Quantum Max Cut on a polyhedron of 6 triangles, 3 quadrilaterals and 1 hexagon

On 10 qubits, hᵢⱼ = (1 − SWAPᵢⱼ)/2 projects on a singlet. Bound the top eigenvalue λ of Σ hᵢⱼ over the 18 edges 1–2, 1–6, 1–7, 2–3, 2–4, 2–6, 3–4, 3–10, 4–5, 4–10, 5–6, 5–8, 6–7, 7–8, 7–9, 8–9, 8–10, 9–10.

Bounds are rounded outwards (lower ones down, upper ones up). Percentages come from the printed bounds, and the share of λ that the matching achieves is rounded down.

Any state's score bounds λ from below. A maximum cut, {1,3,4,6,8,9} | {2,5,7,10}, misses 1–6, 3–4, 8–9, and scores 15/2 as a product state. Singlets on the matching 1–6, 2–4, 3–10, 5–8, 7–9 leave 1/4 on the other edges, and score 5 + 13/4 = 8.25.

From above, a star of d edges has Σh ≤ (d+1)/2, so the positive parts of 2⟨h⟩ − 1 form a fractional matching. Its dual, yᵢ + yⱼ ≥ 1 with y = 1/2 on every vertex, gives λ ≤ (18 + 5)/2 = 11.5.

Squares of Hermitian operators are nonnegative, and expand by h² = h and {hᵢⱼ, hᵢₖ} = (hᵢⱼ + hᵢₖ − hⱼₖ)/2. Images are under the 6 symmetries generated by (2 7)(3 9)(4 8) and (1 3)(4 6)(7 10).
  (7 − 3(h₁,₂ + h₂,₃ + h₂,₄ + h₂,₆))² = 49 − 19.5(h₁,₂ + h₂,₃ + h₂,₄ + h₂,₆) − 4.5(h₁,₃ + h₁,₄ + h₁,₆ + h₃,₄ + h₃,₆ + h₄,₆), weight 4, 3 images
  (2 − (h₄,₅ + h₅,₆ + h₅,₈))² = 4 − 2(h₄,₅ + h₅,₆ + h₅,₈) − 0.5(h₄,₆ + h₄,₈ + h₆,₈), weight 60
  (3 − 2(h₁,₂ + h₁,₆ + h₂,₆))² = 9 − 6(h₁,₂ + h₁,₆ + h₂,₆), weight 7, 6 images
The weighted sum is ≥ 0, with constant 3×4×49 + 60×4 + 6×7×9 = 1206. Dropping non-edges, each coefficient of −h should reach 120:
  1–2, 1–7, 2–3, 3–10, 7–9, 9–10: 4×19.5 + 7×6 = 120
  1–6, 3–4, 8–9: 2×4×4.5 + 2×7×6 = 120
  2–4, 2–6, 4–10, 6–7, 7–8, 8–10: 4×19.5 + 7×6 = 120
  4–5, 5–6, 5–8: 60×2 = 120
So λ ≤ 1206/120 = 10.05.

Diagonalization certifies 9.35594 ≤ λ ≤ 9.35595. Measured from the lower end, the stars are 23% off and these squares 7.4%. At level k of a hierarchy, a semidefinite program finds the best sum of squares of degree-k polynomials in Paulis or swaps:
  Pauli level 1 (12 moments): λ ≤ 13.5001, 44% off
  swap level 1 (132 moments): λ ≤ 9.6174, 2.8% off
  Pauli level 2 (132 moments): λ ≤ 9.4711, 1.2% off
  swap level 1 plus products of two edges (559 moments, 1 s): λ ≤ 9.35595, <0.001% off

Uncertified ⟨h⟩ at swap level 1 (in brackets, the top eigenstate), for one edge of each symmetry class: 0.58 (0.61) on 1–2, 0.30 (0.05) on 1–6, 0.55 (0.60) on 2–4, 0.65 (0.66) on 4–5.

Total spin 5 scores 0. For each lower total spin S, the top eigenvalue, and its bound from swap level 1 with ⟨hS²⟩ = S(S+1)⟨h⟩ imposed:
  S = 4, irrep [9,1], dimension 10 − 1 = 9: x/2 ≈ 3.281, where x² − 9x + 16 = 0; bound 3.300
  S = 3, irrep [8,2], dimension 45 − 10 = 35: 6.044; bound 6.189
  S = 2, irrep [7,3], dimension 120 − 45 = 75: 8.041; bound 8.221
  S = 1, irrep [6,4], dimension 210 − 120 = 90: 9.356; bound 9.462
  S = 0, irrep [5,5], dimension 252 − 210 = 42: 9.244; bound 9.472
Only S = 0 and 1 have bounds reaching λ.

By the printed squares alone, the matching achieves 8.25/10.05 ≥ 82.0% of λ.